Building the Kantorovich potential of four electrons on 11 sites of a face-centred cubic lattice

A finite lattice model has four electrons, at most one per site. With coordinates in units of 1/√2, the sites are A (1,4,0), B (0,0,1), C (1,1,1), D (0,2,1), E (1,3,1), F (0,4,1), G (2,4,1), H (1,2,2), J (0,3,2), K (2,3,2), L (0,5,2). The Coulomb pair energy 100/r is rounded to w = 100, 71, 58, 50, 45, 38, 35, 33, 32, 28 at squared distances r² = 1, 2, 3, 4, 5, 7, 8, 9, 10, 13. The mean occupations are ρ = A 0.8, B 0.1, C 0.2, D 0.2, E 0.4, F 0.4, G 0.7, H 0.2, J 0.2, K 0.4, L 0.4. A plan is a mixture of configurations (lists of occupied sites) with these means, and V is the least mean repulsion of any plan. No quantum state with these occupations has less.

The pair energies are
   B   C   D   E   F   G   H   J   K   L
A 33  45  58 100 100 100  50  58  58  58
B    100  71  45  35  32  58  45  38  28
C        100  71  45  45 100  58  58  33
D            100  71  50 100 100  58  45
E                100 100 100 100 100  58
F                     71  58 100  58 100
G                         58  58 100  58
H                            100 100  45
J                                 71  71
K                                     50

Given any potential u on the sites, call a configuration's repulsion minus its sum of u its net energy. If c is the lowest of the 330 net energies, averaging gives V ≥ c + Σ u_i ρ_i. Start from the potential of ρ less the one unit of charge nearest the site (its own first), rounded: u = A 222, B 103, C 141, D 178, E 272, F 231, G 227, H 188, J 200, K 201, L 158. The lowest is BEFG, with c = 383 − 103 − 272 − 231 − 227 = −450, so V ≥ −450 + 833 = 383.

If every lowest configuration has at most k electrons in a set S, but ρ(S) > k, raising u on S by δ gains δ(ρ(S) − k), until a fuller configuration ties. Each step scans many sets for an S with a large gain. It lists the configurations that are lowest, then one that ties with them soonest and its present net energy. A site written twice counts double, and is raised by 2δ.
1. S = ADEGHJK has ρ = 2.9 but gets 2 from BEFG. ADKL has 3 there, at 327 − 222 − 178 − 201 − 158 = −432, so δ = 18. Now u = (240, 103, 141, 196, 290, 231, 245, 206, 218, 219, 158), c = −486, V ≥ 399.2.
2. S = CGL has ρ = 1.3 but gets 1 from ADKL, BEFG. ACGJ has 2 there, at 364 − 240 − 141 − 245 − 218 = −480, so δ = 6. Now u = (240, 103, 147, 196, 290, 231, 251, 206, 218, 219, 164), c = −492, V ≥ 401.
3. S = AEGK has ρ = 2.3 but gets 2 from ACGJ, ADKL, AGHL, BEFG, EGHL. AEKL has 3 there, at 424 − 240 − 290 − 219 − 164 = −489, so δ = 3. Now u = (243, 103, 147, 196, 293, 231, 254, 206, 218, 222, 164), c = −498, V ≥ 401.9.
4. S = GK has ρ = 1.1 but gets 1 from ACGJ, ADKL, AEKL, AGHL, BEFG, EGHL. DFGK has 2 there, at 408 − 196 − 231 − 254 − 222 = −495, so δ = 3. Now u = (243, 103, 147, 196, 293, 231, 257, 206, 218, 225, 164), c = −501, V ≥ 402.2.
5. S = AF has ρ = 1.2 but gets at most 1 from ACGJ, ADKL, AEKL, AGHL, BEFG, DFGK, EGHL. AFGH has 2 there, at 437 − 243 − 231 − 257 − 206 = −500, so δ = 1. Now u = (244, 103, 147, 196, 293, 232, 257, 206, 218, 225, 164), c = −502, V ≥ 402.4.
6. S = ADEG has ρ = 2.1 but gets 2 from ACGJ, ADKL, AEKL, AFGH, AGHL, BEFG, DFGK. DEGL has 3 there, at 411 − 196 − 293 − 257 − 164 = −499, so δ = 3. Now u = (247, 103, 147, 199, 296, 232, 260, 206, 218, 225, 164), c = −508, V ≥ 402.7.
7. S = AABCDEFFGGJKLL has ρ = 6.1 but gets 6 from ACGJ, ADKL, AEKL, AFGH, AGHL, BEFG, DEGL, DFGK. ADGL has 7 there, at 369 − 247 − 199 − 260 − 164 = −501, so δ = 7. Now u = (261, 110, 154, 206, 303, 246, 274, 206, 225, 232, 178), c = −550, V ≥ 403.4.

The lowest configurations can now be mixed into ρ, and such a plan attains the bound:
probability | configuration | repulsion | sum of u
0.3 | AEKL | 100 + 58 + 58 + 100 + 58 + 50 = 424 | 974
0.2 | ACGJ | 45 + 100 + 58 + 45 + 58 + 58 = 364 | 914
0.2 | AFGH | 100 + 100 + 50 + 71 + 58 + 58 = 437 | 987
0.1 | ADGL | 58 + 100 + 58 + 50 + 45 + 58 = 369 | 919
0.1 | BEFG | 45 + 35 + 32 + 100 + 100 + 71 = 383 | 933
0.1 | DFGK | 71 + 50 + 58 + 71 + 58 + 100 = 408 | 958
Hence V = 0.3·424 + 0.2·364 + 0.2·437 + 0.1·369 + 0.1·383 + 0.1·408 = 403.4, which is 112.3 below the mean field, Σ_{i<j} w_ij ρ_i ρ_j = 515.7. Relative to that 112.3, the gap was 18% initially, 2.1% after step 2, 1.1% after step 4 and 0.62% after step 6.

Since c doesn't depend on ρ, the same u is a tangent bound for every other density:
charge moved | tangent bound | exact | an optimal plan
0.1 from K to D | 403.4 − 0.1·26 = 400.8 | 401.6 | 0.2 ACGJ + 0.2 AEKL + 0.2 AFGH + 0.1 ADFK + 0.1 ADGL + 0.1 BEFG + 0.1 DEGL
0.3 from G to H | 403.4 − 0.3·68 = 383 | 391.6 | 0.2 ACJK + 0.2 ADKL + 0.2 AEHL + 0.2 AFGH + 0.1 BEFG + 0.1 EFGH
0.4 from G to D | 403.4 − 0.4·68 = 376.2 | 387.5 | 0.2 ADFK + 0.2 ADKL + 0.1 ABEJ + 0.1 ACGJ + 0.1 ADEL + 0.1 AEHL + 0.1 CEFG + 0.1 DFGH
0.6 from G to E | 403.4 + 0.6·29 = 420.8 | 441.9 | 0.2 ADEL + 0.2 AEFK + 0.2 AEHL + 0.1 ACEJ + 0.1 AEJK + 0.1 BEFK + 0.1 CEFG